Free energy of a spin-1/2 Heisenberg cluster of seven sites

Quantum spins a, b, c, d, e, f, g of size 1/2 have H = ΣJ S·S′ = a·b + a·f + a·g + b·c + b·e + c·d + c·f + d·e + e·f + f·g. With ħ and Boltzmann's constant 1, bound F = −T ln Z at T = 1.

Bounds are rounded outwards (lower ones down, upper ones up), and the gaps between them come from the printed numbers.

There are 2⁷ = 128 states. With X = S(S + 1) = 3/4, the means mₙ of Hⁿ over them are m₁ = 0, m₂ = ΣJ²XX′/3 = (10×(3/4)²)/3 = 15/8 and, with one triangle, afg, m₃ = (2/3)ΣΠ(JX) − ΣJ³XX′/6 = (2/3)(27/64) − (45/8)/6 = −21/32. Exact integer traces give the next ones as 153/16, −315/32, 18555/256, −65751/512.

Adding angular momenta, b·(a + e) ≥ −1, (a·f + a·g + f·g) ≥ −3/4, c·(b + d + f) ≥ −5/4 and e·(d + f) ≥ −1, so H ≥ −4. Parallel spins give the ceiling 5/2.

Z/128 is the mean over the spectrum of φ(x) = exp(−x), whose derivatives alternate in sign. A Gauss, Radau or Lobatto rule replaces the spectrum by a few weighted nodes with the same first K moments. It fixes none, one or both of those two ends as nodes, and the others are the roots of an orthogonal polynomial. By Hermite's remainder it overestimates Z if it has a node at −4, and otherwise underestimates it.
K = 2: Radau gives (15/143) φ(−4) + (128/143) φ(15/32) ≈ 5.727 + 0.560, so F ≥ −6.691.
   Radau gives (10/13) φ(−3/4) + (3/13) φ(5/2) ≈ 1.6285 + 0.0189, so F ≤ −5.351.
K = 3: Lobatto gives 0.04991 φ(−4) + 0.7867 φ(−69/260) + 0.1634 φ(5/2) ≈ 2.725 + 1.026 + 0.013, so F ≥ −6.178.
   Gauss, from the roots of 40x² + 14x − 75, gives 0.4366 φ((−7 − √3049)/40) + 0.5634 φ((−7 + √3049)/40) ≈ 2.068 + 0.169, so F ≤ −5.657.
K = 4: Radau, from the roots of 8144x² − 5092x − 11547, gives 0.02676 φ(−4) + 0.5667 φ(−0.9185) + 0.4065 φ(1.544) ≈ 1.461 + 1.420 + 0.087, so F ≥ −5.940.
   Radau, from the roots of 3360x² + 6140x − 2577, gives 0.2326 φ(−2.179) + 0.6572 φ(0.3519) + 0.1102 φ(5/2) ≈ 2.056 + 0.462 + 0.009, so F ≤ −5.779.
K = 5: Lobatto, from the roots of 106492x² + 92774x − 108699, gives 0.015505 φ(−4) + 0.34530 φ(−1.5358) + 0.54793 φ(0.66462) + 0.091269 φ(5/2) ≈ 0.847 + 1.604 + 0.282 + 0.007, so F ≥ −5.860.
   Gauss, from the roots of 39712x³ + 35952x² − 189948x − 41349, gives 0.137584 φ(−2.59432) + 0.6071 φ(−0.2112) + 0.2553 φ(1.900) ≈ 1.84190 + 0.74987 + 0.03818, so F ≤ −5.818.
K = 6: Radau, from the roots of x³ − 0.38344x² − 3.9773x + 0.78605, gives 0.01102 φ(−4) + 0.2370 φ(−1.912) + 0.5681 φ(0.1958) + 0.1839 φ(2.100) ≈ 0.602 + 1.604 + 0.467 + 0.023, so F ≥ −5.844.
   Radau, from the roots of x³ + 2.9222x² − 1.0975x − 2.5881, gives 0.072373 φ(−3.0005) + 0.4310 φ(−0.8904) + 0.4184 φ(0.9687) + 0.07826 φ(5/2) ≈ 1.454 + 1.050 + 0.159 + 0.006, so F ≤ −5.833.

Twenty traces took <0.01 s. Gaps are relative to −T ln 128 − F, which is 0.985 at the last row's midpoint.
K | F ≥ | F ≤ | gap
6 | −5.8435 | −5.8339 | 0.97%
7 | −5.8378 | −5.8360 | 0.18%
8 | −5.83692 | −5.83662 | 0.030%
9 | −5.836731 | −5.836690 | 0.0042%
10 | −5.8367088 | −5.8367030 | 0.00059%
11 | −5.83670472 | −5.83670416 | 5.7×10⁻⁵%
For the lower bound at K = 6, the bond-by-bond floor −15/2 gives −5.8870, and the floor −3.51 from a certified diagonalization gives −5.8397.

The susceptibility has χT = tr M²e^(−H/T)/Z, with M = ΣSᶻ. The same rules bound that trace, on the spectrum weighted by M², and it is divided by the opposite bound on Z. The mean of M² over all states is ΣX/3 = 7/4, that of M²H is (2/9)ΣJXX′ = 5/4, and higher powers of H give 125/32, 697/128, 597/32, 7395/256. With K = 12:
T | F ≥ | F ≤ | χT ≥ | χT ≤
4 | −19.649 | −19.648 | 1.457 | 1.458
2 | −10.194 | −10.193 | 1.208 | 1.209
1 | −5.837 | −5.836 | 0.829 | 0.830
1/2 | −4.203 | −4.202 | 0.446 | 0.447
1/4 | −3.746 | −3.738 | 0.26 | 0.30